A donor with mass ratio 0.25, m = 2: finding a lower bound with a short, complete proof

An electron moves at distance r from a charge 1 fixed at the origin, and at distance ρ from the z axis. Its mass is 0.25 along z and 1 across, so throughout, the z terms of ∇² and of products of gradients are divided by 0.25. E is the lowest level with angular momentum 2 about the z axis. In the crystal's effective atomic units
  H = −∇²/2 + V, with V = −1/r.
A large variational calculation gives a computed E, which guides the searches but is not used in the proofs. The task is to prove a lower bound without a basis set, and to find an upper bound.

The configurations are 0 ≤ ρ ≤ r. The lowest state is unique and has no nodes beyond those that its symmetry forces, so it is χ times a function of r and ρ, where χ = (x + iy)². As ∇²χ = 0, ∇²(χf) = χΔf, where Δf = ∇²f + 2∇χ·∇f/χ. Then
  |∇r|² = 4 − 3ρ²/r², |∇ρ|² = 1, ∇r·∇ρ = ρ/r, Δr = 6/r + 3ρ²/r³, Δρ = 5/ρ.

The local energy of φ = χ exp(−S) is
  W = Hφ/φ = V + ΔS/2 − |∇S|²/2.
For any state ψ of this form, integration by parts gives ⟨ψ|H − W|ψ⟩ = ∫|∇ψ − ψ∇φ/φ|²/2 ≥ 0, so E ≥ inf W (Barta's inequality). Here S must be finite inside the region. It may have cusps, but no kink across a surface, which would add a delta function to W. To be checked by hand, the proof must be short, so allow at most 20 terms in the numerator of W minus a constant, as one fraction in r and ρ. Limits are for ε → 0⁺. Proved bounds are rounded outwards, the window comes from the printed bounds, and its percentage is rounded up.

A beam search adds simple terms to S one at a time, within that limit, with constants sized from the variational calculation. At each step it keeps up to three forms of S, judged by their gap to the computed E and the length of the numerator, and in all it tries about 80. The steps below retrace the start of the winning form, and show in hindsight that all but the last fall short of the final bound. Each new term is compared with others that are picked afterwards, from those that do clearly worse, or from the best few of those that are too long for the search.

Start with S = αr, for which
  W = (3α − 1)/r + 3αρ²/(2r³) − 2α² + 3α²ρ²/(2r²).
A search over simple configurations finds a few that bound inf W from above.
  At r = ε, ρ = 0 (at the origin, along the axis), εW tends to C₁ = 3α − 1, which must not be negative.
  At r = 5, ρ = 0 (along the axis), W is W₁ = −2α² + 3α/5 − 1/5.
So inf W ≤ W₁ + C₁/3 = −2α² + 8α/5 − 8/15 = −16/75 − 2(5α − 2)²/25. Whatever the coefficients, that is at most −0.21.

Some candidates for a term βf, with all the coefficients optimized (computed):
  f | terms in the numerator | best β | inf W
  ρ²/(100 + r²) | 26 | no gain (meaning under about 1% of what is left to gain)
  ρ⁴/(10 + r)² | 29 | no gain
  ρ⁴/r³ | 10 | no gain
  ρ²/(r(30 + r)) | 20 | 4.8 | −0.086
  ρ | 6 | 0.19 | −0.051
  ln(30 + r) | 8 | no gain
Another candidate within the limit, ln(20 + ρ), does better at this step. But the winning form has f = ρ, for which Δf = 5/ρ, so that S = αr + βρ.
The winning form has one more term, ln(30 + r), which raises inf W to about −0.0461 (computed). But no short proof is found beyond this step, so stop here.
This step's optimum has α ≈ 0.116 and β ≈ 0.191. To leave room to round the coefficients, aim for E ≥ −0.052.

Round the coefficients to fractions one at a time, optimizing the rest again. Repeat with larger denominators, and keep the shortest proof found. With S = 29r/250 + 24ρ/125,
  ∂S/∂r = 29/250
  ∂S/∂ρ = 24/125
  ΔS = 87/(125r) + 87ρ²/(250r³) + 24/(25ρ)
Multiply W + 0.052 by D = 125000r³ρ, which is positive, one part at a time:
  D(V + 0.052) = 6500r³ρ − 125000r²ρ
  DΔS/2 = 60000r³ + 43500r²ρ + 21750ρ³
  D|∇S|²/2 = 841rρ(4r² − 3ρ²) + 2784r²ρ² + 2304r³ρ
    = 5668r³ρ + 2784r²ρ² − 2523rρ³
  N = D(W + 0.052) = 60000r³ − 81500r²ρ + 21750ρ³ + 832r³ρ − 2784r²ρ² + 2523rρ³
Take out squares, and factors that can't be negative in any configuration:
  N = 560rρ(r − 2ρ)² + 17000r²(r − ρ) + 4r(5375 + 68ρ)(r − ρ)² + 21500(r − ρ)(r² − ρ²) + 250ρ³ + 11rρ³
In the final forms, every term is a product of squares and of factors that are nonnegative in the allowed ranges, so W ≥ −0.052 everywhere, and E ≥ −0.052.

For an upper bound, try ψ = χP exp(−S), with S = αr and P a polynomial. With the parameters optimized (computed), a constant polynomial gives −0.03889.
For one more term in it, eight candidates are tried. The best, and a few of those that do clearly worse, would give:
  r² − ρ²: −0.04267
  rρ²: −0.03936
  r²: −0.03889
  ρ⁴: −0.03924
  r⁴: −0.03889
Keep r² − ρ².

Take S = 2r/7 and P = 101 + r² − ρ². By the variational principle E ≤ ⟨WP² + |∇P|²/2⟩/⟨P²⟩, where ⟨X⟩ is the mean of X with weight |χ|² exp(−2S). Here
  W = V + ΔS/2 − |∇S|²/2 = −1/(7r) + 3ρ²/(7r³) − 8/49 + 6ρ²/(49r²)
  P² = 10201 + 202r² − 202ρ² + r⁴ − 2r²ρ² + ρ⁴
  |∇P|²/2 = 8r² − 8ρ²
Averaged over directions with weight |χ|², ρ² → 6r²/7, ρ⁴ → 16r⁴/21 and ρ⁶ → 160r⁶/231. The radial integral has the weight r⁶, with r from 0 to ∞. Every integrand is then a polynomial times an exponential, and ∫rⁿ exp(−kr) = n!/kⁿ⁺¹.
With the exact means, ⟨P²⟩ ≈ 17401 and ⟨WP² + |∇P|²/2⟩ ≈ −739.68, which proves E ≤ −0.04250.

Together, −0.052 ≤ E ≤ −0.04250, a window of 0.0095. The continuum for this symmetry starts at 0, so the state is bound, and the window is at most 23% of its binding energy.